Slowest relaxation of exchange of single quanta between equally spaced levels

N particles react by
A + C ⇌ 2B, k = 1 forward, 1 back
A + D ⇌ B + C, k = 1 forward, 1 back
A + E ⇌ B + D, k = 1 forward, 3 back
B + D ⇌ 2C, k = 1 forward, 1 back
B + E ⇌ C + D, k = 1 forward, 3 back
C + E ⇌ 2D, k = 1 forward, 3 back
at rates k·nn′/N, or k·n(n − 1)/N for like reactants. Bound the master equation's least nonzero decay rate Δ, over all compositions, as N → ∞.

All bounds are rounded outwards (lower ones down, upper ones up). The percentage width comes from the printed bounds.

Write dp/dt = −Hp/N. Detailed balance holds at A:B:C:D:E = 1:1:1:1:3, so H is similar to a sum of positive terms hᵢⱼ, one for each pair of particles. It conserves n(B) + 2n(C) + 3n(D) + 4n(E). Two particles: H = [[1,−2], [−1,2]] on AC,BB; H = [[1,−1], [−1,1]] on AD,BC; H = [[1,−3,0], [−1,4,−2], [0,−1,2]] on AE,BD,CC; H = [[1,−3], [−1,3]] on BE,CD; H = [[1,−6], [−1,6]] on CE,DD; and H = 0 on any other pair. So a pair term has norm 7.

Upper bounds. The fractions obey a′ = −ac − ad − ae + b² + bc + 3bd, b′ = 2ac + ad + ae − 2b² − bc − 4bd − be + c² + 3cd, c′ = −ac + ad + b² − bc + 2bd + be − 2c² − 3cd − ce + 3d², d′ = −ad + ae + bc − 4bd + be + c² − 3cd + 2ce − 6d², e′ = −ae + 3bd − be + 3cd − ce + 3d². Near an equilibrium, linear observables are eigenfunctions up to an error of order 1/√N, so each nonzero eigenvalue x of the linearized dynamics is at least Δ. Among the species present, its matrix is minus the Jacobian. For absent species it is instead minus the rate matrix of one such particle in that background, which counts as lost when a reaction leaves two of them. A search for equilibria with low x gave these examples. By composition A:B:C:D:E,
1:0:0:0:0 has [[0,0,0,0,0], [0,0,0,0,0], [0,0,1,0,0], [0,0,0,1,0], [0,0,0,0,1]], x²(x − 1)³ = 0, so Δ ≤ 1.
0:0:0:0:1 has [[1,0,0,0,0], [0,1,0,0,0], [0,0,1,0,0], [0,0,0,0,0], [0,0,0,0,0]], x²(x − 1)³ = 0, so Δ ≤ 1.
432:72:12:2:1 has [[15,−162,360,216,432], [−27,309,−822,−180,−360], [10,−137,559,−552,−60], [1,−5,−92,780,−528], [1,−5,−5,−264,516]]/519, x²(15533151x³ − 65215291x² + 81782117x − 28884145) = 0, so Δ ≤ 0.5970.
1:1:1:1:3 has [[5,−6,0,−2,1], [−6,12,−6,0,0], [0,−6,12,−6,0], [−2,0,−6,20,−4], [3,0,0,−12,3]]/7, x²(343x³ − 2548x² + 5796x − 3960) = 0, so Δ ≤ 1.277.
1:2:4:8:48 has [[60,−32,−1,−5,1], [−64,92,−32,−5,1], [−4,−64,91,−41,2], [−40,−20,−82,117,−11], [48,24,24,−66,7]]/63, x²(250047x³ − 1456623x² + 2626785x − 1430929) = 0, so Δ ≤ 1.024.

Lower bounds. H² sums products of pair terms that coincide (≥ 0), share one particle (T) or are disjoint (R ≥ 0). If T + tR ≥ κH for n particles and some fixed t, averaging over the n-subsets of N particles gives T + tR(n − 3)/(N − 3) ≥ κH(N − 2)/(n − 2). For large N the left side is at most H², so Δ ≥ κ/(n − 2). For n = 3, κ is the least generalized eigenvalue away from the zero mode. On the classes of connected states on which H acts, leaving out repeated spectra:
AAC,ABB: H = [[2,−2], [−2,2]], T = [[2,−2], [−2,2]], κ = 1
AAD,ABC,BBB: H = [[2,−1,0], [−2,2,−6], [0,−1,6]], T = [[2,−2,6], [−4,7,−30], [2,−5,24]], κ² − 5κ + 3 = 0, κ = (5 − √13)/2
AAE,ABD,ACC,BBC: H = [[2,−3,0,0], [−2,5,−2,−2], [0,−1,4,−2], [0,−1,−2,4]], T = [[2,−6,0,6], [−4,12,−2,−10], [0,−1,10,−8], [2,−5,−8,12]], 3κ³ − 17κ² + 22κ + 1 = 0, κ = −0.04395
ABE,ACD,BBD,BCC: H = [[2,−3,−6,0], [−1,5,−2,−2], [−1,−1,10,−2], [0,−1,−2,4]], T = [[5,−3,−36,12], [−1,15,−14,−10], [−6,−7,64,−14], [2,−5,−14,12]], 12κ³ − 127κ² + 350κ − 187 = 0, κ = 0.7006
ACE,ADD,BBE,BCD,CCC: H = [[3,−6,−2,−3,0], [−1,8,0,−1,0], [−1,0,4,−3,0], [−1,−2,−2,8,−6], [0,0,0,−1,6]], T = [[6,−18,−2,−6,0], [−3,26,4,−11,6], [−1,12,10,−21,18], [−2,−22,−14,46,−48], [0,2,2,−8,24]], 14κ⁴ − 182κ³ + 775κ² − 1294κ + 696 = 0, κ = 1.041
ADE,BCE,BDD,CCD: H = [[2,−1,−6,0], [−1,3,−6,−6], [−1,−1,14,−2], [0,−1,−2,8]], T = [[5,3,−60,12], [3,9,−42,−30], [−10,−7,128,−26], [2,−5,−26,44]], 14κ³ − 203κ² + 690κ − 129 = 0, κ = 0.1984
AEE,BDE,CCE,CDD: H = [[2,−3,0,0], [−2,5,−2,−6], [0,−1,4,−6], [0,−1,−2,12]], T = [[2,−6,0,18], [−4,14,6,−66], [0,3,10,−48], [2,−11,−16,96]], 3κ³ − 29κ² + 36κ − 1 = 0, κ = 0.02843
BEE,CDE,DDD: H = [[2,−3,0], [−2,4,−18], [0,−1,18]], T = [[2,−6,54], [−4,21,−270], [2,−15,216]], κ² − 13κ + 9 = 0, κ = (13 − √133)/2
That proves nothing.
For n = 4, t = 1, κ is the least generalized eigenvalue away from the zero mode. On the worst classes of connected states on which H acts, leaving out repeated spectra:
AAAE,AABD,AACC,ABBC,BBBB: H = [[3,−3,0,0,0], [−3,6,−2,−2,0], [0,−1,6,−2,0], [0,−2,−4,5,−12], [0,0,0,−1,12]], T + R = [[6,−12,0,6,0], [−12,26,−4,−14,24], [0,−2,28,−14,24], [6,−14,−28,36,−168], [0,2,4,−14,120]], (κ − 4)(4κ³ − 63κ² + 220κ − 40) = 0, κ = 0.1923
the 8 states connected to AAEE: κ = 0.6515
ADEE,BCEE,BDDE,CCDE,CDDD: H = [[3,−1,−6,0,0], [−1,5,−6,−6,0], [−2,−2,15,−2,−9], [0,−2,−2,10,−18], [0,0,−1,−2,27]], T + R = [[12,6,−72,12,54], [6,26,−60,−54,162], [−24,−20,174,−8,−306], [4,−18,−8,108,−522], [2,6,−34,−58,612]], 64κ⁴ − 2627κ³ + 31447κ² − 120690κ + 75792 = 0, κ = 0.7743
AEEE,BDEE,CCEE,CDDE,DDDD: H = [[3,−3,0,0,0], [−3,6,−2,−6,0], [0,−1,6,−6,0], [0,−2,−4,13,−36], [0,0,0,−1,36]], T + R = [[6,−12,0,18,0], [−12,30,12,−78,216], [0,6,28,−66,216], [6,−26,−44,168,−1512], [0,2,4,−42,1080]], 4κ⁴ − 173κ³ + 1680κ² − 4008κ + 1344 = 0, κ = 0.3995
So Δ ≥ 0.0961.

Lower bounds on Δ as n grows. Knabe's version uses only the n-particle gap ε and the pair term's norm, and the other columns are κ/(n − 2):
n | largest matrix | gap ε of H ≥ | Knabe (ε − 7)/(n − 2) | t = 0 | t = 1 | t = 100 | seconds
3 | 5 | 2 | none | fails (≈ −0.044) | fails (≈ −0.044) | fails (≈ −0.044) | 0.03
4 | 8 | 2.381 | none | 0.0951 | 0.0961 | 0.0984 | 0.09
5 | 12 | 2.833 | none | 0.184 | 0.186 | 0.189 | 0.1
7 | 24 | 3.885 | none | 0.300 | 0.302 | 0.305 | 0.2
10 | 55 | 5.697 | none | 0.403 | 0.405 | 0.408 | 0.5
15 | 150 | 8.526 | 0.117 | 0.459 | 0.472 | 0.484 | 2

So 0.484 ≤ Δ ≤ 0.5970, a width of 19% of the upper bound. A worst state (uncertified) at n = 15, t = 100 has mean composition 83:11:1:1:4%, against 83.2:13.9:2.3:0.4:0.2% for the best equilibrium above.